Weighted cluster bounds for the t–J model on a two-dimensional net with triangles, four-rings and four sites per cell at n = 1/2

Spin-½ electrons move on an infinite two-dimensional lattice with sites A, B, C and D in each cell, and the operators c are projected so that no site is doubly occupied. Each cell's bonds, with the far end's cell offset in brackets, are of four types:
  α: A–B
  β: A–C, B–C
  γ: A–D, B–D
  δ: C–C(0,1), C–C(1,1)
Coordination numbers are 3 for A and B, 6 for C, and 2 for D.

  H = Σ_bonds [−t T_ij + J(S_i·S_j − (1/4) n_i n_j)],

with T_ij = Σ_σ (c†_iσ c_jσ + h.c.), n_i = n_i↑ + n_i↓ and S_i the spin at i. Here t = 1 and J = 1.5. There are n = 1/2 electrons per site, or 2 per cell, and e is the ground-state energy per site. How well do clusters of 2 to 10 sites bound e from below?

Bounds are rounded outwards (lower ones down, upper ones up), and levels are rounded down unless marked “about”. Gaps and percentages come from the printed numbers.

Single bonds. Sharing each site's terms equally among its bonds writes H − μ Σ n_i, with μ = −2.4, as a sum of two-site operators h.
  α, 1 per cell (1 = A, 2 = B): h = −T_12 + 1.5 S_1·S_2 − 0.375 n_1 n_2 + 0.8(n_1 + n_2). With N = 0 to 2 electrons the lowest levels are 0, −0.2 and 0.1.
  β, 2 per cell (1 = A, 2 = C): h = −T_12 + 1.5 S_1·S_2 − 0.375 n_1 n_2 + 0.8 n_1 + 0.4 n_2. The levels are 0, 0.6 − 0.2√26 ≥ −0.4199 and −0.3.
  γ, 2 per cell (1 = A, 2 = D): h = −T_12 + 1.5 S_1·S_2 − 0.375 n_1 n_2 + 0.8 n_1 + 1.2 n_2. The levels are 0, 1 − 0.2√26 ≥ −0.0199 and 0.5.
  δ, 2 per cell (1 = C, 2 = C): h = −T_12 + 1.5 S_1·S_2 − 0.375 n_1 n_2 + 0.4(n_1 + n_2). The levels are 0, −0.6 and −0.7.
A cell has ⟨Σ n_i⟩ = 2, so e ≥ [−0.2 + 2 × (−0.4199) + 2 × (−0.0199) + 2 × (−0.7) − 2.4 × 2]/4 = −1.8199.

Upper bounds come from trial states. Uncorrelated sites, filled at random, have energy −21/128. A Fermi sea with one fixed spin direction on each site (hardly any net spin) gives e ≤ −1.0095. Separate strips holding 20/21 of the bonds, in matrix-product states of bond dimension 120, give e ≤ −1.2798. A gap is the distance from a lower bound to −1.2798, relative to the energy −21/128 + 1.2798 ≈ 1.1157 gained over the uncorrelated sites.

Anderson's clusters. Averaging a ground state over the lattice's symmetries keeps its energy and gives equivalent terms equal means. The equivalent sites are A ~ B. So if a cluster operator h has the same total coefficient, for each type of term, as one cell of H − μ Σ n_i, then 4e − 2μ = ⟨h⟩, which is at least the lowest level λ of h over all sectors of particle number and Sᶻ. Each bound has its own best μ, and a cluster's means refer to a mixture of the lowest states of h with the right density. Several clusters (I, II, …) may share h, and then their λ add. In equal sharing, each of them counts once for every symmetric copy that it has per cell. The table gives the lower bound on e when each total is shared equally, and when the shares are optimized. Sites are named by position, so B10 is site B of cell (1,0).
row | sites | shape | bonds | largest sector | equal weights | optimized | gap | seconds
(a) | A00 B00 C00; A00 B00 D00; A00 C00 C01 | triangle; triangle; path | 1α 2β; 1α 2γ; 1β 1δ | 6 | −1.8958 | −1.7060 | 38% | <0.1
(b) | A00 B00 D00; A00 C00 C01 | triangle; path | 1α 2γ; 1β 1δ | 6 | −1.9210 | −1.7377 | 41% | <0.1
(c) | A00 B00 C00 D00; A00 B00 C00 C01 | two triangles; triangle, one dangling site | 1α 2β 2γ; 1α 2β 1δ | 12 | −1.6965 | −1.6164 | 30% | 0.1
(d) | A00 B00 C00 D00 C01 | two triangles, one dangling site | 1α 2β 2γ 1δ | 30 | −1.5096 | −1.5096 | 21% | <0.1
(e) | A00 B00 C00 D00 A01 C01 | two triangles, two dangling sites | 1α 3β 2γ 1δ | 90 | −1.5670 | −1.5062 | 20% | 0.2
(f) | A00 B00 C00 D00 C01 C11 | two triangles, two dangling sites | 1α 2β 2γ 2δ | 90 | −1.4361 | −1.4227 | 13% | 0.1
(g) | A00 B00 C00 D00 A01 B01 C01 | three triangles | 2α 4β 2γ 1δ | 210 | −1.5390 | −1.5025 | 20% | 0.3
(h) | C00 A01 B01 C01 D01 C02 C12 | two triangles, three dangling sites | 1α 2β 2γ 3δ | 210 | −1.4004 | −1.3596 | 7.2% | 0.2
(i) | A00 B00 C00 D00 A01 B01 C01 D01 | four triangles | 2α 4β 4γ 1δ | 560 | −1.5024 | −1.5024 | 20% | 0.1
(j) | A00 B00 C00 D00 A01 B01 C01 D01 C11 | four triangles, one dangling site | 2α 4β 4γ 2δ | 1680 | −1.4434 | −1.4125 | 12% | 1
(k) | A00 B00 C00 D00 A01 B01 C01 D01 C11 C12 | four triangles, 4-ring | 2α 4β 4γ 4δ | 4200 | −1.4248 | −1.3891 | 9.8% | 3
(l) | A00 B00 C00 D00 C10 A11 B11 C11 D11 C12 | four triangles, two dangling sites | 2α 4β 4γ 3δ | 4200 | −1.4281 | −1.3582 | 7.0% | 5
With equal weights (e), (g), (i), (j), (k) and (l) each lose to some smaller cluster. Optimized, (h) with 7 sites beats every equal-weight row. At equal size, optimized (h) beats (g) and (l) beats (k) despite having fewer bonds.

Number the sites as listed, from 1. Row (a) has bonds α 12, β 13 23 in I, α 12, γ 13 23 in II and β 12, δ 23 in III. Its optimized weights, at μ = −2.34, round to
  h on I = −1.02 T_12 − 0.94(T_13 + T_23)/2 + 0.98 S_1·S_2 + 0.09(S_1·S_3 + S_2·S_3)/2 − 0.5 n_1 n_2 + 0.54(n_1 n_3 + n_2 n_3)/2 + 1.2(n_1 + n_2)/2 − 0.63 n_3.
  h on II = 0.02 T_12 − 2(T_13 + T_23)/2 + 0.52 S_1·S_2 + 3(S_1·S_3 + S_2·S_3)/2 + 0.125 n_1 n_2 − 0.75(n_1 n_3 + n_2 n_3)/2 + 1.35(n_1 + n_2)/2 + 2.34 n_3.
  h on III = −1.06 T_12 − 2 T_23 + 2.91 S_1·S_2 + 3 S_2·S_3 − 1.29 n_1 n_2 − 0.75 n_2 n_3 + 2.13 n_1 + 2.39 n_2 + 0.58 n_3.
With 0, 1, 2, … electrons the lowest levels are about 0.00, −1.198, −1.195, −0.13 on I; 0.00, −0.119, −0.122, 1.69 on II; 0.00, −0.829, −0.829, 0.10 on III. The proved minima give e ≥ [−1.1980 − 0.1221 − 0.8289 − 2.34 × 2]/4 ≥ −1.7073. A separate certificate, not shown, has less rounded coefficients, and its own minima over all particle numbers give −1.7060.

Row (e) has bonds α 12, β 13 23 56, γ 14 24, δ 36. Its optimized weights, at μ = −1.43, round to
  h = −T_12 − 1.79(T_13 + T_23)/2 − 0.21 T_56 − 2(T_14 + T_24)/2 − 2 T_36 + 1.5 S_1·S_2 + 2.62(S_1·S_3 + S_2·S_3)/2 + 0.38 S_5·S_6 + 3(S_1·S_4 + S_2·S_4)/2 + 3 S_3·S_6 − 0.375 n_1 n_2 − 0.54(n_1 n_3 + n_2 n_3)/2 − 0.21 n_5 n_6 − 0.75(n_1 n_4 + n_2 n_4)/2 − 0.75 n_3 n_6 + 2.62(n_1 + n_2)/2 + 0.24 n_5 + 0.62 n_3 + 0.81 n_6 + 1.43 n_4.
The levels are about 0.00, −1.88, −3.161, −3.164, −3.169, −2.84, −0.68. The proved minimum gives e ≥ [−3.1690 − 1.43 × 2]/4 ≥ −1.5073. A separate certificate with less rounded coefficients gives −1.5062.

Row (f) has bonds α 12, β 13 23, γ 14 24, δ 35 36. Its optimized weights, at μ = −1.42, round to
  h = −T_12 − 2(T_13 + T_23)/2 − 2(T_14 + T_24)/2 − 2(T_35 + T_36)/2 + 1.5 S_1·S_2 + 3(S_1·S_3 + S_2·S_3)/2 + 3(S_1·S_4 + S_2·S_4)/2 + 3(S_3·S_5 + S_3·S_6)/2 − 0.375 n_1 n_2 − 0.75(n_1 n_3 + n_2 n_3)/2 − 0.75(n_1 n_4 + n_2 n_4)/2 − 0.75(n_3 n_5 + n_3 n_6)/2 + 2.84(n_1 + n_2)/2 + 1.11 n_3 + 0.31(n_5 + n_6)/2 + 1.42 n_4.
The levels are about 0.00, −1.57, −2.75, −2.850, −2.853, −2.21, −0.21. The proved minimum gives e ≥ [−2.8527 − 1.42 × 2]/4 ≥ −1.4232. A separate certificate with less rounded coefficients gives −1.4227.

Row (h) has bonds α 23, β 24 34, γ 25 35, δ 14 46 47. In its certificate, at μ = −1.51, h is the sum over rows of the coefficient times the average of the operators.
operators | equal share | mean at equal shares (uncertified) | optimized coefficient, rounded
n_i on C, total 1.51:
  n_1, n_6, n_7 | 3/4 | 0.38 | 0.12
  n_4 | 1/4 | 0.66 | 1.39
The terms that leave no choice add −T_23 − 2(T_24 + T_34)/2 − 2(T_25 + T_35)/2 − 2(T_14 + T_46 + T_47)/3 + 1.5 S_2·S_3 − 0.375 n_2 n_3 + 3(S_2·S_4 + S_3·S_4)/2 − 0.75(n_2 n_4 + n_3 n_4)/2 + 3(S_2·S_5 + S_3·S_5)/2 − 0.75(n_2 n_5 + n_3 n_5)/2 + 3(S_1·S_4 + S_4·S_6 + S_4·S_7)/3 − 0.75(n_1 n_4 + n_4 n_6 + n_4 n_7)/3 + 3.02(n_2 + n_3)/2 + 1.51 n_5.
The levels are about 0.00, −1.33, −2.33, −2.417, −2.419, −2.420, −1.71, 0.28. The proved minimum gives e ≥ [−2.4202 − 1.51 × 2]/4 ≥ −1.3601. A separate certificate with less rounded coefficients gives −1.3596. Equal weights let ⟨n_4⟩ exceed ⟨n_1⟩ by 0.28, and the optimum brings both to about 0.54.

Reweighting (h) gains 0.0408, or 34% of its gap at equal weights.

The gap 0.0798 of (h) splits among the terms of H by the difference of their uncertified means:
term | coefficient per site | mean in the bound | in the best trial state | part of the gap
T_ij on α bonds | −0.25 | 0.642 | 0.657 | −0.004
T_ij on β bonds | −0.5 | 0.515 | 0.596 | −0.041
T_ij on γ bonds | −0.5 | 0.644 | 0.642 | 0.001
T_ij on δ bonds | −0.5 | 0.439 | 0.190 | 0.125
S_i·S_j on α bonds | 0.375 | −0.150 | −0.144 | 0.002
n_i n_j on α bonds | −3/32 | 0.200 | 0.192 | 0.001
S_i·S_j on β bonds | 0.75 | −0.092 | −0.145 | −0.040
n_i n_j on β bonds | −0.1875 | 0.233 | 0.243 | −0.002
S_i·S_j on γ bonds | 0.75 | −0.097 | −0.080 | 0.013
n_i n_j on γ bonds | −0.1875 | 0.138 | 0.108 | 0.006
S_i·S_j on δ bonds | 0.75 | −0.084 | −0.038 | 0.035
n_i n_j on δ bonds | −0.1875 | 0.268 | 0.354 | −0.016

Result: −1.3582 ≤ e ≤ −1.2798, a gap of 7.0%. The lower bound comes from row (l), by a separate certificate that is not shown. The best mean-field energy found, −1.0095, is too high by 0.2703 to 0.3487.